The best order of 7 unequal line charges on a ring

7 classical particles move on a circle of radius 1: 1 of kind A (charge q = 4), 5 of kind B (charge q = 6) and 1 of kind C (charge q = 9). A pair at chord distance r adds −qq′ ln r. Find the order in the ground state, and enclose its energy E₀.

Bounds, including the cost of other orders, are rounded outwards (lower ones down, upper ones up), and the closest rival's energy down and its slack up. Percentages come from the printed bounds.

Clusters first. Each pair is best off diametrically opposite, which gives AB 5 × (−16.6355), AC 1 × (−24.9533), BB 10 × (−24.9533), BC 5 × (−37.4299). So E₀ ≥ −544.82. The sum of a triple's three such pair energies has the minimum (certified as below) ABB −46.526 (×10), ABC −64.091 (×5), BBB −59.325 (×10), BBC −79.730 (×10). Each pair lies in 5 triples, and dividing the total by 5 gives E₀ ≥ −435.26. The 35 clusters of 4, divided by 10, give −367.94. The 21 clusters of 5, divided by 10, give −321.44.

In a fixed cyclic order a pair's angle θ stays between 0 and 2π, and with r = 2 sin(θ/2) its energy has a second derivative of at least (1/4)qq′. Under shifts δ with Σqδ = 0, the pairs' Taylor terms ½ × (1/4)qq′(δ − δ′)² add up to (43/8)Σqδ², as Σq = 43. So trial angles with net torques G (per radian) bound their whole order by E ≥ E_trial − Σ (2/43)G²/q. Take ABBBBBC at 0, 43.4, 93.8, 144.2, 194.8, 245.7, 306.8 degrees. For each later particle, a row gives the distance, the pair energy and the torque on that particle, each calculated from the angles.
A₁ | 0.739, 7.24295, 30.155 | 1.46, −9.08781, 11.229 | 1.903, −15.44474, 3.876 | 1.983, −16.4348, −1.559 | 1.68, −12.45372, −7.748 | 0.896, 3.9727, −35.945
B₂ | 0.852, 5.78473, 38.252 | 1.541, −15.56815, 14.891 | 1.938, −23.82022, 4.588 | 1.962, −24.26728, −3.548 | 1.493, −21.65252, −24.056
B₃ | 0.852, 5.78473, 38.252 | 1.543, −15.62004, 14.838 | 1.94, −23.85989, 4.505 | 1.918, −35.15913, −7.998
B₄ | 0.855, 5.65151, 38.079 | 1.549, −15.74895, 14.707 | 1.977, −36.80502, 4.132
B₅ | 0.859, 5.4528, 37.823 | 1.658, −27.3055, 18.212
B₆ | 1.017, −0.88799, 45.746
particle | G | slack
A₁ | −0.008 | 7.4×10⁻⁷
B₂ | 0.028 | 6.1×10⁻⁶
B₃ | −0.116 | 0.00010
B₄ | 0.101 | 7.9×10⁻⁵
B₅ | −0.089 | 6.1×10⁻⁵
B₆ | −0.007 | 3.8×10⁻⁷
C₇ | 0.091 | 4.3×10⁻⁵
The rows' pair energies sum to −42.20542 − 79.52344 − 68.85433 − 46.90246 − 21.8527 − 0.88799. The minimum for ABBBBBC is therefore in [−260.22664, −260.22634].

trial for ABBBBBC | lower | upper | gap/(Σ_pairs qq′)
equal spacing | −263.5 | −257.7 | 0.74%
equilibrium rounded to 5° | −260.38 | −260.04 | 0.043%
equilibrium rounded to 1° | −260.250 | −260.214 | 0.0046%
equilibrium rounded to 0.1° | −260.22664 | −260.22634 | 3.8×10⁻⁵%
Here Σ_pairs qq′ = 786. Measured from the final upper bound, the cluster bounds leave 36%, 22%, 14% and 7.8%.

The closest rival, ABBBBCB, taken at 0, 43, 93, 144, 195, 256, 317, has the torques 0.356, −0.163, 0.912, −0.576, −0.592, 0.186, −0.123, so it can't go below its energy less its slack, −260.1332 − 0.0138 = −260.147. Certifying all 3 orders (up to rotation and reflection) at their equilibria, in interval arithmetic, took under 0.01 s.
rank | order | spacings, each to the nearest degree | E, at least
1 | ABBBBBC | 43, 50, 50, 51, 51, 61, 53 | −260.22645
2 | ABBBBCB | 43, 50, 51, 51, 61, 61, 43 | −260.1384
3 | ABBBCBB | 43, 50, 51, 61, 61, 51, 43 | −260.123
The first equilibrium's energy is at most −260.22644. So −260.22645 ≤ E₀ ≤ −260.22644, and the ground state is ABBBBBC. Any inequivalent order costs at least 0.088 more, about 0.011% of Σ_pairs qq′.